A ladder of bounds on the lowest ¹Σ⁺, ³Σ⁺ and ³Π levels of HeH₃³⁺ (line, R = 1.5 bohr)

Two electrons move in the continuum around fixed nuclei: He, H(1), H(2) and H(3) lie on a line in that order, with spacing R, where R = 1.5. In atomic units Ĥ = h₁ + h₂ + 1/r₁₂, with h = −∇²/2 − 2/r_He − 1/r_H(1) − 1/r_H(2) − 1/r_H(3). Energies omit the nuclear repulsion, 2·1/1.5 + 2/1.5 + 1/3 + 2/3 + 2/4.5 ≈ 4.111. The point group is C∞v, of whose rotations about the z axis only multiples of 45° are used to sort the states. In each of the sectors ¹Σ⁺ (totally symmetric), ³Σ⁺ and ³Π (transforming like x), the levels are E₀ ≤ E₁ ≤ …, with each multiplet counted once. Enclose E₀.

Bounds are rounded outwards (lower ones and ρ down, upper ones up). Percentage gaps come from the printed numbers.

The simplest bound unites the centres. With the hydrogen-like g_A = −∇²/2 − 5/r_A, h = (2/5)g_He + (1/5)g_H(1) + (1/5)g_H(2) + (1/5)g_H(3), so dropping the repulsion and filling each g's shells gives at least −25 for singlets (1s²) and −15.625 for triplets (1s 2s). The states of h below −0.8 are counted by the eigenvalues above 1 of its Birman–Schwinger kernel. Expanding that in 1540 Sturmians, with a bound on the rest, shows that eigenvalue number 18 is at most 0.96, so there are only 17: 7×σ + 4×π + δ. Gaussian orbitals |i⟩ approximate those, and 5×σ + 3×π + δ more allow for correlation. Bounds on their residuals prove h ≥ Σ eᵢ|i⟩⟨i| − 0.8(1 − P), where P projects on all 30. These are the main ones used below, with their radius about the centre of charge, their mean inverse distance from each kind of centre (which shows where they sit) and their e:

orbital | √⟨r²⟩ | ⟨1/r_He⟩ | ⟨1/r_H(1)⟩ | ⟨1/r_H(2)⟩ | ⟨1/r_H(3)⟩ | e
1σ | 1.79 | 1.85 | 0.82 | 0.38 | 0.24 | −3.2941
2σ | 1.55 | 0.61 | 0.92 | 1.03 | 0.52 | −2.5122
3σ | 2.19 | 0.53 | 0.78 | 0.75 | 0.81 | −1.9570
1π | 2.17 | 0.54 | 0.60 | 0.44 | 0.29 | −1.5985
4σ | 2.9 | 0.44 | 0.54 | 0.63 | 0.70 | −1.3396
5σ | 3.0 | 0.50 | 0.43 | 0.43 | 0.29 | −1.3002
2π | 2.8 | 0.42 | 0.42 | 0.47 | 0.39 | −1.2381
3π | 3.9 | 0.32 | 0.37 | 0.32 | 0.29 | −0.9043
4π | 3.9 | 0.32 | 0.31 | 0.30 | 0.30 | −0.8319

¹Σ⁺ has 12·13/2 (σ⊗σ) + 7·8/2 (π⊗π) + 2·3/2 (δ⊗δ) = 109 configurations. ³Σ⁺ has 12·11/2 (σ⊗σ) + 7·6/2 (π⊗π) + 2·1/2 (δ⊗δ) = 88 configurations. ³Π has 12·7 (σ⊗π) + 7·2 (π⊗δ) = 98 configurations. Without repulsion a configuration has its bare energy, the sum of its e. A state with an electron outside P is only known to lie above −3.2941 − 0.8 = −4.0941, a ceiling on every bound from these orbitals. Bazley's projection restores part of the repulsion: by Cauchy–Schwarz, 1/r₁₂ is at least the operator that is (Q r₁₂ Q)⁻¹ on a set Q of configurations and 0 elsewhere, so that replacement lowers every level.

Alone in Q, a configuration is lifted by 1/⟨r₁₂⟩, which is less than its true ⟨1/r₁₂⟩, while the others stay at their bare energies. The lowest few are:

sector | configuration | bare | ⟨r₁₂⟩ | bare + 1/⟨r₁₂⟩ | ⟨1/r₁₂⟩
¹Σ⁺ | (1σ)² | −3.2941 − 3.2941 = −6.5882 | 1.189 | −5.75 | 1.16
¹Σ⁺ | 1σ 2σ | −3.2941 − 2.5122 = −5.8063 | 2.283 | −5.37 | 0.643
¹Σ⁺ | 1σ 3σ | −3.2941 − 1.9570 = −5.2511 | 2.919 | −4.91 | 0.561
¹Σ⁺ | (2σ)² | −2.5122 − 2.5122 = −5.0244 | 1.875 | −4.49 | 0.736
³Σ⁺ | 1σ 2σ | −3.2941 − 2.5122 = −5.8063 | 2.585 | −5.42 | 0.449
³Σ⁺ | 1σ 3σ | −3.2941 − 1.9570 = −5.2511 | 3.057 | −4.92 | 0.421
³Σ⁺ | 1σ 4σ | −3.2941 − 1.3396 = −4.6337 | 3.403 | −4.34 | 0.393
³Σ⁺ | 1σ 5σ | −3.2941 − 1.3002 = −4.5943 | 2.933 | −4.25 | 0.404
³Π | 1σ 1π | −3.2941 − 1.5985 = −4.8926 | 2.380 | −4.47 | 0.498
³Π | 1σ 2π | −3.2941 − 1.2381 = −4.5322 | 3.202 | −4.22 | 0.389
³Π | 1σ 3π | −3.2941 − 0.9043 = −4.1984 | 3.952 | −3.95 | 0.317
³Π | 1σ 4π | −3.2941 − 0.8319 = −4.1260 | 4.094 | −3.88 | 0.300

With Q made of all configurations of the lowest orbitals (25 s in all), each sector's first two levels are bounded as follows:

orbitals | size of Q in ¹Σ⁺ | E₀ ≥ | E₁ ≥ | size of Q in ³Σ⁺ | E₀ ≥ | E₁ ≥ | size of Q in ³Π | E₀ ≥ | E₁ ≥
1 | 1 | −5.8063 | −5.7475 | 0 | −5.8063 | −5.2511 | 0 | −4.8926 | −4.5322
2 | 3 | −5.7471 | −5.3103 | 1 | −5.4195 | −5.2511 | 0 | −4.8926 | −4.5322
3 | 6 | −5.7412 | −5.3012 | 3 | −5.4063 | −4.8839 | 0 | −4.8926 | −4.5322
5 | 7 | −5.7379 | −5.3011 | 3 | −5.4063 | −4.8839 | 3 | −4.5322 | −4.4721
7 | 16 | −5.7233 | −5.2974 | 10 | −5.4020 | −4.8656 | 5 | −4.5322 | −4.4685
12 | 25 | −5.7174 | −5.2914 | 16 | −5.4005 | −4.8632 | 14 | −4.4683 | −4.1984
17 | 39 | −5.7158 | −5.2905 | 27 | −5.4000 | −4.8620 | 32 | −4.4625 | −4.1816
23 | 63 | −5.7012 | −5.2873 | 47 | −5.3974 | −4.8581 | 55 | −4.4589 | −4.1740
30 | 109 | −5.6727 | −5.2673 | 88 | −5.3939 | −4.8489 | 98 | −4.4516 | −4.1671

For a normalized ψ of K symmetrized correlated Gaussians, λ = ⟨Ĥ⟩ is an upper bound and r = (Ĥ − λ)ψ is the residual. If λ < ρ ≤ E₁, then (Ĥ − E₀)(Ĥ − ρ) ≥ 0, which gives Temple's E₀ ≥ λ − ‖r‖²/(ρ − λ). Even with half its kinetic energy, h is certified to stay above −6.1. So with T the electrons' kinetic energy and any s > 0, Ĥ + c ≥ (T + s)/2 for c = 12.2 + s/2. Dividing the product by Ĥ + c discounts the residual's short wavelengths, and gives the weighted bound E₀ ≥ λ − μ(ρ + c)/(ρ − λ) for a certified μ ≥ 2⟨r|(T + s)⁻¹|r⟩. Both norms are rounded up far enough to cover the rounding of λ.

¹Σ⁺ has ρ = −5.268, s = 2 and c = 13.2:

K | λ | ‖r‖² | μ | Temple's bound | weighted bound | seconds
4 | −5.518 | 5.25 | 0.178 | −26.6 | −11.166 | 0.2
8 | −5.592 | 3.86 | 0.0801 | −17.6 | −7.553 | 0.4
16 | −5.621 | 2.75 | 0.0249 | −13.42 | −6.181 | 0.7
32 | −5.630 | 1.29 | 0.00578 | −9.20 | −5.757 | 1.6
64 | −5.6321 | 0.579 | 0.000788 | −7.23 | −5.6493 | 3.7
128 | −5.63246 | 0.205 | 7.23×10⁻⁵ | −6.195 | −5.63404 | 12
256 | −5.632487 | 0.123 | 7.33×10⁻⁶ | −5.970 | −5.632647 | 46

In the last row ρ − λ = 0.364487, so the weighted bound subtracts 7.33×10⁻⁶·7.932/0.364487 ≤ 0.000160.

³Σ⁺ has ρ = −4.849, s = 2 and c = 13.2:

K | λ | ‖r‖² | μ | Temple's bound | weighted bound | seconds
4 | −5.281 | 5.12 | 0.193 | −17.2 | −9.012 | 0.1
8 | −5.348 | 3.61 | 0.0775 | −12.59 | −6.645 | 0.3
16 | −5.379 | 2.03 | 0.0225 | −9.21 | −5.734 | 0.7
32 | −5.3887 | 1.22 | 0.00539 | −7.65 | −5.4722 | 1.8
64 | −5.3907 | 0.499 | 0.000670 | −6.312 | −5.4011 | 3.9
128 | −5.39094 | 0.213 | 7.05×10⁻⁵ | −5.784 | −5.39203 | 12
256 | −5.390971 | 0.0732 | 6.95×10⁻⁶ | −5.527 | −5.391079 | 45

In the last row ρ − λ = 0.541971, so the weighted bound subtracts 6.95×10⁻⁶·8.351/0.541971 ≤ 0.000108.

³Π has ρ = −4.168, s = 5 and c = 14.7 (its Gaussians also reach ³Φ, which Bazley's bound puts above −4.0941):

K | λ | ‖r‖² | μ | Temple's bound | weighted bound | seconds
4 | −4.379 | 3.15 | 0.0586 | −19.4 | −7.305 | 0.2
8 | −4.425 | 2.25 | 0.0262 | −13.18 | −5.499 | 0.6
16 | −4.441 | 1.22 | 0.00877 | −8.91 | −4.780 | 1.2
32 | −4.4464 | 0.717 | 0.00202 | −7.03 | −4.5229 | 2.9
64 | −4.4474 | 0.442 | 0.000395 | −6.03 | −4.4623 | 7.1
128 | −4.44756 | 0.217 | 7.71×10⁻⁵ | −5.224 | −4.45047 | 22
256 | −4.447598 | 0.103 | 2.09×10⁻⁵ | −4.816 | −4.448386 | 75

In the last row ρ − λ = 0.279598, so the weighted bound subtracts 2.09×10⁻⁵·10.532/0.279598 ≤ 0.000788.

Here are the lower bounds together. In brackets is each one's gap to the best upper bound, relative to the ionization energy (the ion's ground energy, from a separate trial function, less this level's upper bound: −3.294 + 5.632 = 2.338 for ¹Σ⁺, −3.294 + 5.390 = 2.096 for ³Σ⁺, −3.294 + 4.447 = 1.153 for ³Π).

method | ¹Σ⁺ | ³Σ⁺ | ³Π
united centres | −25 (828%) | −15.625 (488%) | −15.625 (969%)
bare | −6.5882 (41%) | −5.8063 (20%) | −4.8926 (39%)
Bazley, one configuration | −5.8063 (7.4%) | −5.4195 (1.4%) | −4.5322 (7.3%)
Bazley, 30 orbitals | −5.6727 (1.7%) | −5.3939 (0.14%) | −4.4516 (0.35%)
Temple | −5.970 (14%) | −5.527 (6.5%) | −4.816 (32%)
weighted | −5.632647 (0.0068%) | −5.391079 (0.0052%) | −4.448386 (0.068%)
E₀ ∈ | [−5.632647, −5.632487] | [−5.391079, −5.390971] | [−4.448386, −4.447598]

³Σ⁺ − ¹Σ⁺ is in [0.241408, 0.241676], and the first row whose bound on ³Σ⁺ proves that order is "Bazley, one configuration". ³Π − ¹Σ⁺ is in [1.184101, 1.185049], and the first row whose bound on ³Π proves that order is "bare". Adding at least 4.111 for the centres puts ¹Σ⁺ above −1.522, at least 1.325 above separated ground-state He + H⁺ + H⁺ + H⁺ (at most −(2 − 5/16)² ≤ −2.847, by a screened 1s² trial function). Adding at least 4.111 for the centres puts ³Σ⁺ above −1.281, at least 1.219 above separated ground-state He⁺ + H + H⁺ + H⁺ (−2 − 1/2 = −2.5). The lowest triplet is ³Σ⁺, as the same methods give ³Π ≥ −4.448386 and at least −4.0941 in every other sector. The last trial functions have these means, which are not bounds (Σ runs over the electrons, and equivalent centres are averaged):

state | kinetic energy | r₁₂ | 1/r₁₂ | Σ1/r_He | Σ1/r_H(1) | Σ1/r_H(2) | Σ1/r_H(3)
¹Σ⁺ | 2.723 | 1.84 | 0.738 | 2.848 | 1.790 | 1.023 | 0.584
³Σ⁺ | 2.871 | 2.96 | 0.384 | 2.364 | 1.541 | 1.496 | 0.880
³Π | 2.461 | 2.97 | 0.393 | 2.262 | 1.322 | 0.866 | 0.590